40 spin-polarized electrons on Haldane's sphere at 2l = 49 with V₁ repulsion

N = 40 spin-polarized electrons share the 50 orbitals of one Landau level on a sphere, a finite shell with l = 49/2. That is one flux quantum below the value 2l = (5/4) N of the conjugate Laughlin ν = 4/5 state. With n_m the number of pairs of angular momentum 2l − m (m odd), and Haldane's pseudopotentials V_m as coefficients,
H = n₁.
Bound the ground-state energy E.

Bounds are rounded outwards (lower ones down, upper ones up), and the certificate's constant down. Gaps come from the printed numbers.

The 25 numbers n_m ≥ 0 sum to 780. Spread evenly over the pair states they give 61.763, the mean energy of all 1.0×10¹⁰ states. The occupations 11100111111111111100001111111111111110001111111110 of the L_z orbitals give E ≤ 58.766. An unrestricted determinant (2 s) gives E ≤ 58.252. Gaps to the best upper bound are given as shares of the 3.511 gained below that mean.

Minimizing ⟨H⟩ over mean n_m, under conditions that every state obeys, bounds E from below. The rank-k density multipole has the square G_k = 40 + 2 Σ R_k(m) n_m ≥ 0, where the 6j symbol in R_k(m) = 50(−1)^m{49/2 49/2 49−m; 49/2 49/2 k} makes it a polynomial in x = (49 − m)(50 − m)/1249.5 − 1: R₁ = x, R₂ = (2499 x² + 2 x − 833)/1664. The ten holes form h_m = n_m − (3/5) w_m ≥ 0 pairs in a channel of w_m states, so n₁ ≥ 291/5, n₃ ≥ 279/5, n₅ ≥ 267/5 and so on.
The G_k with k ≤ 5 leave the bound at the trivial 0.
With G₁, …, G₆ alone, the minimum 22.761 has n₁ ≈ 22.7617, n₃ ≈ 164.39, n₁₁ ≈ 127.51, n₁₃ ≈ 171.74, n₂₇ ≈ 224.48, n₂₉ ≈ 22.27 and n₄₉ ≈ 46.84, where R₆ ≈ −0.308, −0.254, −0.097, −0.282, 0.190, −0.002, 1.000 and G₁ = G₂ = G₃ = G₄ = G₅ = G₆ = 0. Dually, with rounded multipliers, every V_m ≥ 0.0991 + 0.3492 R₁ + 0.5487 R₂ + 0.6477 R₃ + 0.5870 R₄ + 0.4181 R₅ + 0.1801 R₆, and Σ R_k n_m ≥ −20, so E ≥ 780·0.0991 − 20·2.7308 ≥ 22.682.
With G₁, …, G₈ alone, the minimum 41.120 has n₁ ≈ 41.12, n₃ ≈ 116.18, n₉ ≈ 197.75, n₁₁ ≈ 12.55, n₁₇ ≈ 6.07, n₁₉ ≈ 216.98, n₃₁ ≈ 96.40, n₃₃ ≈ 64.83 and n₄₉ ≈ 28.11, where R₈ ≈ −0.456, 0.221, −0.272, −0.034, 0.087, −0.151, 0.273, 0.080, 1.000 and G₁ = G₂ = G₃ = G₄ = G₅ = G₆ = G₇ = G₈ = 0. Dually, again with rounded multipliers, every V_m ≥ 0.1396 + 0.4045 R₁ + 0.5980 R₂ + 0.6883 R₃ + 0.6525 R₄ + 0.5144 R₅ + 0.3257 R₆ + 0.1598 R₇ + 0.0512 R₈, so E ≥ 780·0.1396 − 20·3.3944 ≥ 41.000.
With G₁, …, G₁₀ alone, the minimum 42.945 has n₁ ≈ 42.9457, n₃ ≈ 108.76, n₇ ≈ 35.59, n₉ ≈ 158.49, n₁₇ ≈ 174.63, n₁₉ ≈ 24.87, n₂₇ ≈ 89.95, n₂₉ ≈ 69.21, n₃₉ ≈ 45.05 and n₄₁ ≈ 30.51, where R₉ ≈ −0.437, 0.329, −0.280, −0.011, −0.260, −0.186, 0.080, −0.164, 0.405, 0.345 and G₁ = G₂ = G₃ = G₄ = G₅ = G₆ = G₇ = G₈ = G₉ = 0.
Each row gives the bound, and the multipole that its minimum violates most, both from unrounded n_m.
conditions | E ≥ | gap | worst multipole | time
G_k, k ≤ 5 | 0.000 | 1659% | G₆ = −411 | 4 ms
G_k, k ≤ 6 | 22.761 | 1011% | G₇ = −360 | 6 ms
G_k, k ≤ 8 | 41.120 | 488% | G₁₉ = −218 | 9 ms
G_k, k ≤ 10 | 42.945 | 436% | G₁₃ = −175 | 10 ms
G_k, k ≤ 12 | 42.991 | 435% | G₁₃ = −249 | 20 ms
G_k, k ≤ 16 | 45.123 | 374% | G₁₇ = −204 | 40 ms
G_k, k ≤ 20 | 47.079 | 318% | G₂₁ = −88 | 0.1 s
G_k, k ≤ 28 | 48.026 | 291% | G₂₉ = −49 | 0.3 s
G_k, k ≤ 49 | 48.101 | 289% | all ≥ 0 | 0.6 s
all G_k, holes | 58.200 | 1.5% | all ≥ 0 | 5 s

A rounded certificate for the full linear program subtracts
h₁
from H, leaving the constant 58.200000 and pair energies ≥ 0.000000. So E ≥ 0 + 58.200000 ≥ 58.200. The best trial state's excess of 0.052 over that sits, by unrounded values, in h₁ (100%).

For cubic O, O†O + OO† has no three-body part, so it constrains the n_m too. Its positivity for O = a†a†a† (T1: 69 blocks up to 8×8, 0.3 s) leaves the bound as it is. Adding O = a†a†a (T2: 73 blocks up to 25×25, 1 s) leaves the bound as it is. In all, 58.200 ≤ E ≤ 58.252.

The mean n_m for m ≤ 19 at each optimum, and the structure factor from all the unrounded n_m (uncertified):
m | x | spread evenly | linear program | best trial
1 | 0.88 | 61.76 | 58.20 | 58.25
3 | 0.73 | 59.22 | 66.57 | 56.68
5 | 0.58 | 56.67 | 59.79 | 56.99
7 | 0.45 | 54.12 | 51.00 | 56.84
9 | 0.31 | 51.58 | 48.60 | 54.06
11 | 0.19 | 49.03 | 46.20 | 49.98
13 | 0.07 | 46.48 | 43.80 | 46.16
15 | −0.05 | 43.93 | 41.40 | 42.90
17 | −0.15 | 41.39 | 47.29 | 40.17
19 | −0.26 | 38.84 | 37.79 | 37.97
G_k/40 for k = 1, …, 12, linear program: 0, 0.67, 0, 0, 0, 0, 0.46, 0.62, 0.06, 0.55, 0.25, 0.13.
Best trial: 0.01, 0.03, 0.06, 0.09, 0.42, 0.40, 0.19, 0.21, 0.23, 0.25, 0.25, 0.26.

Adding ⟨H⟩ ≤ 58.252 and extremizing each quantity proves that every ground state has 55.80 ≤ ⟨n₃⟩ ≤ 69.50, 0.15 ≤ ⟨G₅⟩ ≤ 28.54 and G₁ ≤ 33.8. As L(L + 1) = 624.75 G₁, its angular momentum is L ≤ 144, out of a possible 200.